Certifying the spin gap of a C₁₂H₁₂ non-Kekulé diradical with one pentagon in the Hubbard model

The molecule is C₁₂H₁₂, with the SMILES [CH2]C(=C)C([CH2])=CC1=CC(=C)C=C1. Its 12 carbons, numbered in that order, have one π orbital each, and the 12 bonds are 1–2–3, 4–5, 6–7–8–9–10, 11–12, 2–4, 4–6, 7–12 and 9–11. The Hamiltonian is H = −t Σ hᵢⱼ + U Σ nᵢ↑nᵢ↓, where hᵢⱼ = Σσ (c†ᵢσ cⱼσ + h.c.) hops along a bond. Here t = 1 and U = 1, so energies are in units of t.

For 12 π electrons in this finite lattice model, E(S) is the lowest energy with total spin S. Which spin lies lowest, and by how much?

Bounds are rounded outwards (lower ones down, upper ones up). Gaps and ratios come from the rounded numbers.

The Hückel levels are −2.2698, −1.9668, −1.2916, −0.8758, −0.6576, 0 (twice), 0.3610, 0.9684, 1.7274, 1.8597 and 2.1452, so 12 free electrons leave an open shell, with two in the two orbitals at 0. That level is spanned by |1⟩ − |3⟩ and |5⟩ − |6⟩ + |8⟩ − |10⟩, which share no atom. The odd ring on atoms 7, 8, 9, 11 and 12 puts the graph outside Lieb's theorem. The table has the first four of the seven possible spins.

S | multiplets | free electrons | E(S) ≤ (Lanczos vector)
0 | 226,512 | −14.12 | −11.5388
1 | 382,239 | −14.12 | −11.5288
2 | 196,625 | −13.10 | −10.7456
3 | 44,044 | −11.26 | −9.2882

The trial states suggest Δ = E(1) − E(0) ≈ 0.0100, but a positive lower bound on Δ needs a lower bound on E(1) above −11.5388. We minimize ⟨H⟩ over moments for which ⟨A†B⟩ is a positive semidefinite matrix, and verify the dual solution in interval arithmetic. The sector enters as ⟨A†Z⟩ = 0 for Z = Σnᵢ − 12 and the total Sᶻ − S and S⁺, which annihilate a multiplet's top state. Moments are averaged over the symmetry (1↔3). Rung 0 draws A and B from 1, cᵢσ, nᵢ, nᵢ↑nᵢ↓, cᵢ↑cᵢ↓ and the spins Sᵢ, and each later rung adds a family, all together with adjoints, spin-rotated images and i ↔ j.

rung | added | moments | seconds | E(0) ≥ | E(1) ≥ | Δ ≥ | Δ ≤
0 | – | 413 and 758 | 1.1 | −14.0673 | −14.0672 | −2.5284 | 2.5385
1 | nᵢ↓cᵢ↑ on the 12 atoms | 580 and 1092 | 1.9 | −11.8989 | −11.7277 | −0.1889 | 0.3701
2 | Sᶻᵢcⱼ↑ + S⁻ᵢcⱼ↓ on the 12 bonds | 1189 and 2353 | 12 | −11.6941 | −11.6154 | −0.0766 | 0.1653
3 | c†ᵢσ cⱼσ′ and cᵢσ cⱼσ′ on the 12 bonds | 1836 and 4078 | 54 | −11.6765 | −11.6087 | −0.0699 | 0.1477

No rung proves Δ > 0: the last leaves 0.0799 between the bounds on E(1), which is 8.0 times the expected gap. The differences of each rung's two lower bounds, 0.1712, 0.0787 and 0.0678 from rung 1 on, are only estimates. At rung 1, a rotation-invariant mixture with only ⟨S²⟩ ≥ 2 has 580 moments and gives E(1) ≥ −11.8989, a loss of 0.1712. Keeping Sᶻ = 1 but dropping the condition on S⁺ gives −11.7277, with no loss at these digits.

Some uncertified moments at rung 3, beside the symmetry-averaged trial states', are:

moment | S = 0, optimum | S = 0, trial | S = 1, optimum | S = 1, trial
⟨Sᶻ₁⟩ | 0.000 | 0.000 | 0.265 | 0.269
⟨Sᶻ₂⟩ | 0.000 | 0.000 | −0.032 | −0.034
⟨Sᶻ₄⟩ | 0.000 | 0.000 | −0.009 | −0.017
⟨Sᶻ₅⟩ | 0.000 | 0.000 | 0.123 | 0.129
⟨Sᶻ₆⟩ | 0.000 | 0.000 | 0.115 | 0.133
⟨Sᶻ₇⟩ | 0.000 | 0.000 | −0.010 | −0.021
⟨Sᶻ₈⟩ | 0.000 | 0.000 | 0.142 | 0.154
⟨Sᶻ₉⟩ | 0.000 | 0.000 | −0.014 | −0.020
⟨h₁₂⟩ | 1.282 | 1.293 | 1.292 | 1.299
⟨h₂₄⟩ | 0.745 | 0.700 | 0.704 | 0.683
⟨h₄₅⟩ | 1.441 | 1.466 | 1.451 | 1.484
⟨h₄₆⟩ | 1.052 | 1.044 | 1.057 | 1.038
⟨h₆₇⟩ | 1.178 | 1.178 | 1.173 | 1.186
⟨h₇₈⟩ | 1.168 | 1.183 | 1.154 | 1.173
⟨h₇,₁₂⟩ | 0.866 | 0.839 | 0.873 | 0.841
⟨h₈₉⟩ | 1.016 | 1.005 | 1.016 | 1.011
electrons per orbital at −0.8758 | 1.964 | 1.963 | 1.955 | 1.968
electrons per orbital at −0.6576 | 1.955 | 1.968 | 1.926 | 1.969
electrons per orbital at 0.0000 | 1.003 | 1.000 | 0.994 | 1.000
electrons per orbital at 0.3610 | 0.058 | 0.043 | 0.106 | 0.042

For other values of U the first rungs give these lower bounds on Δ.

U | E(0) ≤ | E(1) ≤ | difference | rung 1 | rung 2
2 | −9.431 | −9.406 | 0.025 | −0.552 | −0.212
4 | −6.493 | −6.455 | 0.038 | −1.041 | −0.412
8 | −3.724 | −3.694 | 0.030 | −1.097 | −0.408
16 | −1.941 | −1.924 | 0.017 | −0.735 | −0.241